Four neutrons in the 0g9/2 shell with pairing and a hexadecapole force: bounds on the lowest I = 2 level

Four neutrons occupy one j = 9/2 orbit, a finite basis of 10 states, as in the simplest model of ⁷²Ni on a ⁶⁸Ni core. In MeV,
H = −3 n₀ − 0.02 n₂ + 0.41 n₄ − 0.38 n₆ + 0.43 n₈,
where n_J counts the pairs of angular momentum J = 0, 2, …, 8. The pair energies are those of a hexadecapole–hexadecapole attraction, rounded, with a further 2 MeV of attraction for J = 0. Bound E, the lowest of the two levels with total spin I = 2.

Bounds are rounded outwards (lower ones down, upper ones up). Gaps and percentages come from the printed numbers.

⟨H⟩ depends only on the mean n_J ≥ 0, so minimizing it under any conditions that every state obeys bounds E from below. There are 4·3/2 = 6 pairs, so E ≥ 6·(−3) = −18. Written as a sum over pairs, I² fixes X = 6 n₂ + 20 n₄ + 42 n₆ + 72 n₈ at I(I + 1) + 4·2·j(j + 1) = 6 + 198 = 204. These sum rules give −8.29, at n₀ = 19/6 and n₈ = 17/6.

The square of the rank-k multipole operator (k = 2, …, 9) can't be negative. Recoupled into pairs, it is G_k = 4 + 2 Σ R_k(J) n_J ≥ 0, with R_k(J) = −10{9/2 9/2 J; 9/2 9/2 k} (a 6j symbol). With v particles unpaired (the seniority), the quasi-spin Casimir gives n₀ = (4 − v)(8 − v)/20. The levels divide into 1 with v = 2 and 1 with v = 4, so n₀ ≤ 3/5.

Of these 9 inequalities the minimum violates five. Each step imposes the violated one that raises the bound most. Only the closest runners-up are named.
1. Imposing n₀ ≤ 3/5 gives E ≥ −3.63, at n₀ = 3/5, n₂ = 19/30 and n₆ = 143/30. In its place, G₅ (which was −3.7) would give −5.66, G₇ (which was −2.5) would give −5.93 and G₃ (which was −5.1) would give −6.51.
Now all 9 hold. The linear program's multipliers give a certificate, in which no term after the first is negative in this sector. Using Σ n_J = 6,
H = −3.624 + 0.57 n₄ + 1.11 n₈ + 3.04 (3/5 − n₀) − 0.01 (X − 204) ≥ −3.624.
Leaving out one group at a time, the linear program falls to −5.07 without seniority, and can spare the even-rank G_k or the odd-rank G_k.

Trial states in this sector bound E from above. The one of seniority 2, with n_J ≈ 0.60, 1.43, 1.22, 0.89, 1.85, gives E ≤ −0.87. One of greatest G₂, with n_J ≈ 0.56, 1.36, 1.58, 0.52, 1.98, gives E ≤ −0.40. The best I = 2 vector in 16 determinants (10 ms), with n_J ≈ 0.51, 1.52, 0.82, 1.62, 1.54, gives E ≤ −1.17. The best vector's excess of 2.46 MeV over −3.63 comes from the certificate's terms (multiplier times value in the unrounded state), led by 1.11·1.54 for n₈ (69%), 0.57·0.816 for n₄ (19%) and 3.04·0.0904 for (3/5 − n₀) (11%). The other 1% is rounding.

For O of the form a†a†a† (T1) or a†a†a (T2), the three-body terms of O†O + OO† ≥ 0 cancel, which leaves 22 matrix conditions on the n_J, of size ≤ 5. Step 1 violates nine, above all T2 at rank 5/2. That one implies 195 n₀ + 55 n₂ + 248 n₄ − 53 n₆ + n₈ ≥ 0, where step 1 has −101, and this cut alone gives −3.38. With all 22, a minimum (uncertified) has n_J ≈ 0.60, 0.72, 0.29, 4.07, 0.32.
conditions | E ≥ | gap | time
sum rules | −8.29 | 208% | <1 ms
linear program | −3.63 | 72% | <1 ms
+ T1 | −3.52 | 69% | 20 ms
+ T2 | −3.11 | 57% | 40 ms
Gaps to the upper bound are shares of the 3.43 MeV spread of the pair energies. So −3.11 ≤ E ≤ −1.17 MeV, with the lower bound from the T2 row, whose own certificate isn't printed.

Nearby spins have these numbers of levels, two lower bounds and upper bound.
I | levels | linear program | + T1, T2 | E ≤
0 | 2 | −5.21 | −4.80 | −4.78
2 | 2 | −3.63 | −3.11 | −1.17
3 | 1 | −1.45 | −0.49 | 0.24
4 | 3 | −3.77 | −2.96 | −2.12
5 | 1 | −1.44 | −0.49 | 0.62
6 | 3 | −3.46 | −2.58 | −1.23
7 | 1 | −1.17 | −0.26 | 0.89
8 | 2 | −2.69 | −2.00 | −1.27
The ground state lies at or below −4.78. Run on all 11 possible spins, listed or not, the linear program proves that it has I = 0, the least bound among the rest being −3.77 at I = 4.